Weighted clusters for the mixed-field Ising antiferromagnet on the square-kagome lattice, J = (1, 1), g = 1, h = 0.4

Spins 1/2 with Pauli matrices X, Y, Z sit on the infinite square-kagome lattice (corner-sharing triangles around squares and octagons). Its 2D cell has six sites (A1, A2, B1 to B4), and B2(0,1) is B2 shifted by (0,1) cells. Each cell's twelve bonds form two symmetry classes:
class 1, J₁ = 1: A1–B1, A1–B2(0,1), A1–B3, A1–B4(0,1), A2–B1(−1,0), A2–B2(−1,0), A2–B3, A2–B4 (making a connected net)
class 2, J₂ = 1: B1–B2, B1–B3, B2–B4, B3–B4 (making squares)
H = Σ J ZᵢZⱼ − h Σ Xᵢ − g Σ Zᵢ counts each bond once, with g = 1 and h = 0.4. Bound the ground-state energy per site, e.

Bounds are rounded outwards (lower ones down, upper ones up), and a tiny safety margin can shift even round values. Gaps and percentages come from the printed numbers.

Let z₁, z₂ be the means of ⟨ZZ⟩ over each class, x(A), x(B) those of ⟨X⟩ over each letter's sites and m(A), m(B) those of ⟨Z⟩ over each letter's sites. Then e = (4/3)z₁ + (2/3)z₂ − (2/15)x(A) − (4/15)x(B) − (1/3)m(A) − (2/3)m(B). A site's X term anticommutes with its half of its bonds plus its Z term, of norm 3 at an A site and 3 at a B site. Their squares add, so e ≥ −(1/3)√(0.4² + 3²) − (2/3)√(0.4² + 3²) ≥ −3.0266.

Any state bounds e from above. These repeat a unit along the given cell vectors, perhaps with commuting or disjoint gates on top, so that interval arithmetic can evaluate them on the infinite lattice.
optimized unit | repeated by | e ≤
six unentangled spins | (1,0) (0,1) | −1.0581
six spins with 12 commuting gates exp(−iθSᶻSᶻ), one a bond, in local axes | (1,0) (0,1) | −1.0602
one 12-site cluster | (1,1) (1,−1) | −1.0621
one 12-site cluster joined by two 4-site gates | (1,1) (1,−1) | −1.0629

For Anderson's cluster bound, spread one cell's total couplings, 8 for z₁, 4 for z₂, −0.8 for x(A), −1.6 for x(B), −2 for m(A) and −4 for m(B), over the matching terms in a cluster, to make an operator W. Averaged over its symmetry copies, ⟨W⟩ = 6e in the ground state, so e ≥ λ/6 for its lowest eigenvalue λ. The weights can be tuned, and other terms added with weights that cancel over equivalent places, since neither changes that average. These are six of 47 clusters tried with tuned weights, each the best trade-off of bound and simplicity in its size range, except V, picked as a weaker contrast:
I, B1 with its four neighbours: B1, B2, B3, A1, A2(1,0)
II, a triangle with four of its six neighbours: A1, B1, B3, B2, B4, A2, A2(1,0)
III, a class-2 square with its four neighbours: B1, B2, B4, B3, A1, A2, A1(0,−1), A2(1,0)
IV, a triangle with its six neighbours and two further sites: A1, B1, B3, B2, B4, A2, A2(1,0), B2(0,1), B4(0,1), A2(0,1), A2(1,1)
V, A1 with its four neighbours and six further sites: A1, B1, B3, B2(0,1), B4(0,1), B2, B4, B1(0,1), B3(0,1), A1(0,1), A1(0,−1)
VI, A1 with its four neighbours and eight further sites: A1, B1, B3, B2(0,1), B4(0,1), B2, B4, B1(0,1), B3(0,1), A2, A2(1,0), A2(0,1), A2(1,1)

The table has certified lower bounds on e, with the number of free weights in brackets. The gap is from a row's best bound to the best trial state's energy, relative to that energy's magnitude, 1.0629.
cluster | sites | bonds by class | equal weights | tuned weights | added pair terms | added three-site terms | gap | seconds
I | 5 | 4+2 | −1.2853 | −1.0902 (3) | −1.0788 (8) | −1.0787 (12) | 1.5% | 0.1
II | 7 | 6+4 | −1.1648 | −1.0789 (8) | −1.0749 (35) | −1.0748 (173) | 1.1% | 1
III | 8 | 8+4 | −1.0748 | none free | none free | none free | 1.1% | <0.1
IV | 11 | 10+5 | −1.2325 | −1.0719 (15) | −1.0657 (81) | not run | 0.26% | 30
V | 11 | 8+8 | −1.4859 | −1.0876 (7) | −1.0714 (25) | not run | 0.80% | 3
VI | 13 | 12+8 | −1.2081 | −1.0685 (8) | −1.0643 (35) | not run | 0.13% | 34
On VI, tuned weights close 96% of the gap from −1.2081 and added pair terms 2.9%.

Number the sites of III from 1 to 8. Equal weights put 1 for z₁ on 1–5, 1–8, 2–7, 2–8, 3–6, 3–7, 4–5, 4–6; 1 for z₂ on 1–2, 1–4, 2–3, 3–4; −0.2 for x(A) on 5, 6, 7, 8; −0.4 for x(B) on 1, 2, 3, 4; −0.5 for m(A) on 5, 6, 7, 8; −1 for m(B) on 1, 2, 3, 4. Interval Cholesky factorization proves W ≥ −6.4486, so e ≥ −1.0748.

The best lower bound is the table's entry for VI with added pair terms, whose certificate isn't printed. So −1.0643 ≤ e ≤ −1.0629. Diagonalizing 12 sites with periods (1,1) (1,−1) gives an uncertified −1.0647, which the lower bound rules out for the infinite lattice.

Retuning cluster IV, without added terms, at other values of h gives these bounds, beside some of its uncertified means:
h | e ≥ | x(A) | x(B)
0 | −1.0001 | 0.00 | 0.00
0.2 | −1.0169 | 0.18 | 0.17
0.6 | −1.1656 | 0.56 | 0.55
0.8 | −1.2893 | 0.68 | 0.67
1.2 | −1.5889 | 0.81 | 0.81
Used as a trial state at another h, the original ground state has energy e + (−(1/3)x(A) − (2/3)x(B))(h − 0.4), which can't be below that row's bound. Since e ≤ −1.0629, h = 0.6 gives (1/3)x(A) + (2/3)x(B) ≤ (−1.1656 + 1.0629)/(−0.2) ≤ 0.514 and h = 0.2 gives (1/3)x(A) + (2/3)x(B) ≥ (−1.0169 + 1.0629)/0.2 ≥ 0.230.